Casimir bounds for Cr₁₀ as a 10-site fragment of the triangular lattice

All 10 sites are Cr³⁺ (s = 3/2). H = Σ J Sᵢ·Sⱼ over 18 bonds (model values, cm⁻¹):
J = 16 on 3–6, 6–8
J = 10 on 1–2, 1–5, 2–5, 2–6, 3–7, 5–6, 7–9, 8–9
J = 8 on 2–3, 3–4, 4–7, 5–8, 6–7, 6–9, 8–10, 9–10
Bound E₀, the lowest of its 1,048,576 energies, by splitting H into solvable pieces.

Bounds are rounded outwards (lower ones down, upper ones up). Gaps, the slack and its shares come from the printed numbers.

If H is a sum of pieces, E₀ is at least the sum of their lowest eigenvalues. S(A) sums the spins on the sites A, so S(A)² = Σ s(s+1) + 2Σ Sᵢ·Sⱼ. Two such spins of sizes a and b, coupled to c (written a ⊗ b → c), have S(A)·S(B) = [c(c+1) − a(a+1) − b(b+1)]/2. Images are under (2 5)(3 8)(4 10)(7 9).

Minimizing each bond, E₀ ≥ −8×10×(3/2)×(3/2 + 1) − 8×8×(3/2)×(3/2 + 1) − 2×16×(3/2)×(3/2 + 1) = −660. That would need S₆·S(2,3,5,7,8,9) = −6×3.75 = −22.5, below its minimum −15.

A star is a site with some of its neighbours. A linear program shares the couplings among stars:
  3 S₆·S(2,3,5,7,8,9) ≥ −3×(3/2)×(9 + 1) = −45
  5 S₃·S(2,4,6,7) ≥ −5×(3/2)×(6 + 1) = −52.5; likewise S₈·S(5,6,9,10)
  2 S₆·S(2,3,5,8) ≥ −2×(3/2)×(6 + 1) = −21
  5 S₇·S(3,4,6,9) ≥ −5×(3/2)×(6 + 1) = −52.5; likewise S₉·S(6,7,8,10)
  3 S₂·S(1,3,5) ≥ −3×(3/2)×(9/2 + 1) = −24.75; likewise S₅·S(1,2,8)
  2 S₂·S(1,5,6) ≥ −2×(3/2)×(9/2 + 1) = −16.5; likewise S₅·S(1,2,6)
  3 S₆·S(2,3,8) ≥ −3×(3/2)×(9/2 + 1) = −24.75; likewise S₆·S(3,5,8)
  5 S₁·S(2,5) ≥ −5×(3/2)×(3 + 1) = −30
  3 S₄·S(3,7) ≥ −3×(3/2)×(3 + 1) = −18; likewise S₁₀·S(8,9)
Pairs in several pieces get their full J: 5 + 3 + 2 = 10 on 1–2; 5 + 3 = 8 on 2–3, 3–4, 4–7, 6–7; 2×3 + 2×2 = 10 on 2–5, 2–6; 5 + 3×3 + 2 = 16 on 3–6; 2×5 = 10 on 3–7, 7–9 (and pairs equivalent by symmetry). So E₀ ≥ −45 − 2×52.5 − 21 − 2×52.5 − 2×24.75 − 2×16.5 − 2×24.75 − 30 − 2×18 = −474. No weights do better: ⟨Sᵢ·Sⱼ⟩ = −3 on 1–2, 1–5, 2–5, 3–6, 6–8; −2.25 on 2–3, 2–6, 5–6, 5–8, 6–7, 6–9, 7–9; −2.625 on 3–4, 3–7, 8–9, 8–10; −3.375 on 4–7, 9–10 obeys all such inequalities at this energy. But it makes S(1,2,5)² = 11.25 + 2×(−3×3) = −6.75, below its minimum 0.75.

Adding triangles:
  2 S₆·S(2,3,5,8) ≥ −2×(3/2)×(6 + 1) = −21
  5 S(1,2,5)² ≥ 5×(1/2)×(3/2) = 3.75
  4 S(2,3,6)² ≥ 4×(1/2)×(3/2) = 3; likewise S(5,6,8)²
  4 S(3,4,7)² ≥ 4×(1/2)×(3/2) = 3; likewise S(8,9,10)²
  S(3,6,7)² ≥ (1/2)×(3/2) = 0.75; likewise S(6,8,9)²
  4 S₆·S(3,8) ≥ −4×(3/2)×(3 + 1) = −24
  3 S(6,7,9)² ≥ 3×(1/2)×(3/2) = 2.25
  4 S₇·S₉ ≥ −4×(3/2)×(3/2 + 1) = −15
Pairs in several pieces get their full J: 8 + 2 = 10 on 2–6, 3–7; 8 + 4 + 2×2 = 16 on 3–6; 6 + 2 = 8 on 6–7; 6 + 4 = 10 on 7–9 (and pairs equivalent by symmetry). Subtract the squares' s(s+1) terms, 78×3.75 = 292.5. So E₀ ≥ −21 + 3.75 + 2×3 + 2×3 + 2×0.75 − 24 + 2.25 − 15 − 292.5 = −333. Bicliques such as S(1,6)·S(2,5) gain nothing.

S(A)², S(B)² and S(A)·S(B) commute, so mixed pieces are solvable too, bonded or not:
  3.4 S₃·S(2,4,6,7) + 0.6 S(2,4,6,7)² is least at 3/2 ⊗ 4 → 5/2: 3.4×(−7.5) + 0.6×20 = −13.5 [2 images]
  8 S₆·S(2,3,5,8) + 1.3 S(2,3,5,8)² is least at 3/2 ⊗ 4 → 5/2: 8×(−7.5) + 1.3×20 = −34
  5 S₇·S(3,4,6,9) + 1.1 S(3,4,6,9)² is least at 3/2 ⊗ 3 → 3/2: 5×(−6) + 1.1×12 = −16.8 [2 images]
  −2.6 S(2,3)·S(5,8) + S(2,3)² + S(5,8)² is least at 0 ⊗ 0 → 0: −2.6×0 + 0 + 0 = 0
  −1.2 S(2,6)·S(4,7) + 0.4 S(2,6)² + 0.5 S(4,7)² is least at 3 ⊗ 3 → 6: −1.2×9 + 0.4×12 + 0.5×12 = 0 [2 images]
  0.8 S(3,7)·S(4,6) + 0.8 S(3,7)² − 1.1 S(4,6)² is least at 2 ⊗ 3 → 1: 0.8×(−8) + 0.8×6 − 1.1×12 = −14.8 [2 images]
  5 S(1,2,5)² ≥ 5×(1/2)×(3/2) = 3.75
  1.6 S₆·S(3,8) ≥ −1.6×(3/2)×(3 + 1) = −9.6
  −2.2 S₇·S(8,10) + 0.8 S(8,10)² is least at 3/2 ⊗ 2 → 7/2: −2.2×3 + 0.8×6 = −1.8 [2 images]
Pairs in several pieces get their full J: 3.4 + 2.6 + 2 = 8 on 2–3; 1.2 − 1.2 = 0 on 2–4, 2–7; 10 + 2.6 − 2.6 = 10 on 2–5; 8 + 1.2 + 0.8 = 10 on 2–6; 2.6 − 2.6 = 0 on 2–8, 3–8; 3.4 + 2.2 + 1.6 + 0.8 = 8 on 3–4; 8 + 3.4 + 2.2 + 1.6 + 0.8 = 16 on 3–6; 5 + 3.4 + 1.6 = 10 on 3–7; 2.2 − 2.2 = 0 on 3–9, 4–9; 2.2 + 1.2 − 1.2 − 2.2 = 0 on 4–6; 5 + 1.2 + 1 + 0.8 = 8 on 4–7; 5 + 2.2 + 1.2 + 0.8 − 1.2 = 8 on 6–7; 2×5 = 10 on 7–9 (and pairs equivalent by symmetry). Subtract the squares' s(s+1) terms, 43.4×3.75 = 162.75. So E₀ ≥ −2×13.5 − 34 − 2×16.8 − 2×14.8 + 3.75 − 9.6 − 2×1.8 − 162.75 = −296.4.

Any state's mean energy bounds E₀ from above. A collinear state with 2, 3, 5, 7, 8 down frustrates 2–3, 2–5, 3–7, 5–8, 6–9, 9–10 and gives −2×36 − 6×22.5 − 4×18 + 4×18 + 2×22.5 = −162. In a coupled state Sᵢ acts as gᵢS(A) (projection theorem), with g = 1 at first. Joining A to B adds the energy K times the product S(A)·S(B), where K = Σ J gᵢgⱼ over the bonds between them:
  Align S(7,10) to 3: g = 1/2.
  S₁ with S₂, 3/2 ⊗ 3/2 → 1: product (2 − 3.75 − 3.75)/2 = −2.75, K = 10, energy −27.5; g scales by 1/2 and 1/2.
  S(1,2) with S₅, 1 ⊗ 3/2 → 1/2: product (0.75 − 2 − 3.75)/2 = −2.5, K = 2×10×(1/2) = 10, energy −25; g scales by (2 − 2.5)/0.75 = −2/3 and 5/3.
  S(1,2,5) with S₈, 1/2 ⊗ 3/2 → 1: product (2 − 0.75 − 3.75)/2 = −1.25, K = 8×(5/3) = 40/3, energy −50/3; g scales by (0.75 − 1.25)/2 = −1/4 and 5/4.
  S(7,10) with S₉, 3 ⊗ 3/2 → 3/2: product (3.75 − 12 − 3.75)/2 = −6, K = 10×(1/2) + 8×(1/2) = 9, energy −54; g scales by (12 − 6)/3.75 = 8/5 and −3/5.
  S₄ with S(7,9,10), 3/2 ⊗ 3/2 → 1: product (2 − 3.75 − 3.75)/2 = −2.75, K = 8×(4/5) = 6.4, energy −17.6; g scales by 1/2 and 1/2.
  S(1,2,5,8) with S₃, 1 ⊗ 3/2 → 5/2: product (8.75 − 2 − 3.75)/2 = 1.5, K = 8×(1/12) = 2/3, energy 1; g scales by (2 + 1.5)/8.75 = 2/5 and 3/5.
  S(1,2,3,5,8) with S₆, 5/2 ⊗ 3/2 → 1: product (2 − 8.75 − 3.75)/2 = −5.25, K = 10×(1/30) + 16×(3/5) + 10×(−1/6) + 16×(1/2) = 244/15, energy −85.4; g scales by (8.75 − 5.25)/2 = 7/4 and −3/4.
  S(1,2,3,5,6,8) with S(4,7,9,10), 1 ⊗ 1 → 0: product (0 − 2 − 2)/2 = −2, K = 8×(1/2)×(21/20) + 10×(2/5)×(21/20) + 8×(−3/4)×(2/5) + 8×(−3/4)×(−3/10) + 10×(−3/10)×(7/8) + 8×(2/5)×(7/8) = 7.975, energy −15.95.
So E₀ ≤ −27.5 − 25 − 50/3 − 54 − 17.6 + 1 − 85.4 − 15.95 = −14467/60, with S = 0.

method | certified E₀ | relative gap to −263.69
18 bonds | ≥ −660.00 | 150%
+ 126 stars | ≥ −474.00 | 80%
+ 9 triangles | ≥ −333.00 | 26%
+ 9 bicliques | ≥ −333.00 | 26%
14 pieces as above | ≥ −296.40 | 12%
best mixed pieces found (1 s) | ≥ −290.09 | 10%
SDP, ⟨O†O⟩ ≥ 0 for O linear in the spins (25 moments, <0.1 s) | ≥ −340.41 | 29%
SDP, O quadratic (560 moments, 0.3 s) | ≥ −273.01 | 3.5%
collinear | ≤ −162.00 | 39%
coupled | ≤ −241.11 | 8.6%
matrix-product state (80 multiplets kept, S = 1, 1 s) | ≤ −263.69 | 0

Uncertified ⟨Sᵢ·Sⱼ⟩, averaged over images, in the matrix-product state (coupled state in brackets): −1.80 (−2.00) on 1–2, −0.54 (−0.98) on 2–3, −1.39 (−1.25) on 2–5, −1.09 (0.35) on 2–6, −1.79 (−0.88) on 3–4, −2.29 (−2.89) on 3–6, −0.92 (−0.16) on 3–7, −1.76 (−2.60) on 4–7, −0.53 (0.08) on 6–7, −2.63 (−3.00) on 7–9. The last split's slack, −263.69 + 296.4 = 32.71, divides among its pieces by how far their means in that state (from unrounded correlations) exceed their minima:
piece | mean | minimum | share with images
−2.6 S(2,3)·S(5,8) + S(2,3)² + S(5,8)² | 6.4 | 0 | 20%
3.4 S₃·S(2,4,6,7) + 0.6 S(2,4,6,7)² | −11.2 | −13.5 | 14%
−1.2 S(2,6)·S(4,7) + 0.4 S(2,6)² + 0.5 S(4,7)² | 2.05 | 0 | 13%
5 S₇·S(3,4,6,9) + 1.1 S(3,4,6,9)² | −14.8 | −16.8 | 12%
0.8 S(3,7)·S(4,6) + 0.8 S(3,7)² − 1.1 S(4,6)² | −12.9 | −14.8 | 12%
8 S₆·S(2,3,5,8) + 1.3 S(2,3,5,8)² | −30.9 | −34 | 9%
5 S(1,2,5)² | 6.3 | 3.75 | 8%
1.6 S₆·S(3,8) | −7.3 | −9.6 | 7%
−2.2 S₇·S(8,10) + 0.8 S(8,10)² | −0.8 | −1.8 | 6%
Rounding makes the shares total 101%.